Ground state of 4 logarithmic charges on the half-line x > −4 beside 2 fixed charges

4 classical unit charges move on the half-line x > −4, with the pair energy −ln|x − x′|. Each also has the energy U(x) = (1/2)x − (3/2) ln|x + 4| − 3 ln|x|, from a uniform field, a charge 3/2 fixed at −4 and a charge 3 fixed at 0. Find the lowest energy E₀, and how many charges lie on each side of 0.

Bounds, including the cost of any other n, are rounded outwards (lower ones down, upper ones up). Gaps come from the printed bounds.

With the order fixed, and the number n of charges left of 0, every term is convex, so the energy lies above its tangent plane and a stationary point is that sector's minimum. Following Stieltjes, let y = Π(x − x_i). The force on x_i from the other mobile charges is y″/(2y′), and must equal U′ = 1/2 − (3/2)/(x + 4) − 3/x. So (x² + 4x)y″ + (−x² + 5x + 24)y′ vanishes at all 4 zeros of y, and is a multiple of y. The leading power fixes the factor as −4x + λ, with λ still free.

Moving −4xy to the left leaves a tridiagonal eigenvalue problem for λ:
1 ↦ 4x
x ↦ 3x² + 5x + 24
x² ↦ 2x³ + 12x² + 56x
x³ ↦ x⁴ + 21x³ + 96x²
x⁴ ↦ 32x⁴ + 144x³
The leading minors of λ minus this matrix, by the three-term recursion, are
λ
λ² − 5λ − 96
λ³ − 17λ² − 204λ + 1152
λ⁴ − 38λ³ − 39λ² + 6396λ − 5760
λ⁵ − 70λ⁴ + 1033λ³ + 10092λ² − 181056λ + 18432

The last has 5 real roots. Each gives a y with a different n, as isolating its zeros in interval arithmetic shows, so every sector is covered. Σx and E use the unrounded zeros.
λ | Σx | zeros | n | E, at least
−12.25 | 44.25 | 3.97, 7.723, 12.715, 19.841 | 0 | −32.8453
0.102 | 31.898 | −3.114, 5.855, 10.984, 18.173 | 1 | −34.625369
12.911 | 19.089 | −3.399, −2.379, 8.719, 16.147 | 2 | −32.6668
26.858 | 5.142 | −3.549, −2.811, −1.796, 13.298 | 3 | −26.9660
42.378 | −10.378 | −3.646, −3.07, −2.29, −1.372 | 4 | −17.2268
Each sector attains its E, so −34.625369 ≤ E₀ ≤ −34.625368, with n = 1. Any other n costs at least 1.7 more. For n = 1, y ≈ x⁴ − 31.90x³ + 261.3x² − 15.53x − 3639.

Cluster bounds, for comparison. Averaging over all subsets of m charges, E is 12/(m(m − 1)) times the mean energy of a subset in the weaker field tU, with t = (m − 1)/3. The same equation gives a subset's minimum. The last column is the gap per pair, relative to the unit coupling.
m | t | best positions | minimum | factor | lower bound | gap
2 | 1/3 | −3.093, 13.159 | −6.18925 | 6 | −37.136 | 42%
3 | 2/3 | −3.108, 7.549, 16.475 | −17.82384 | 2 | −35.648 | 17%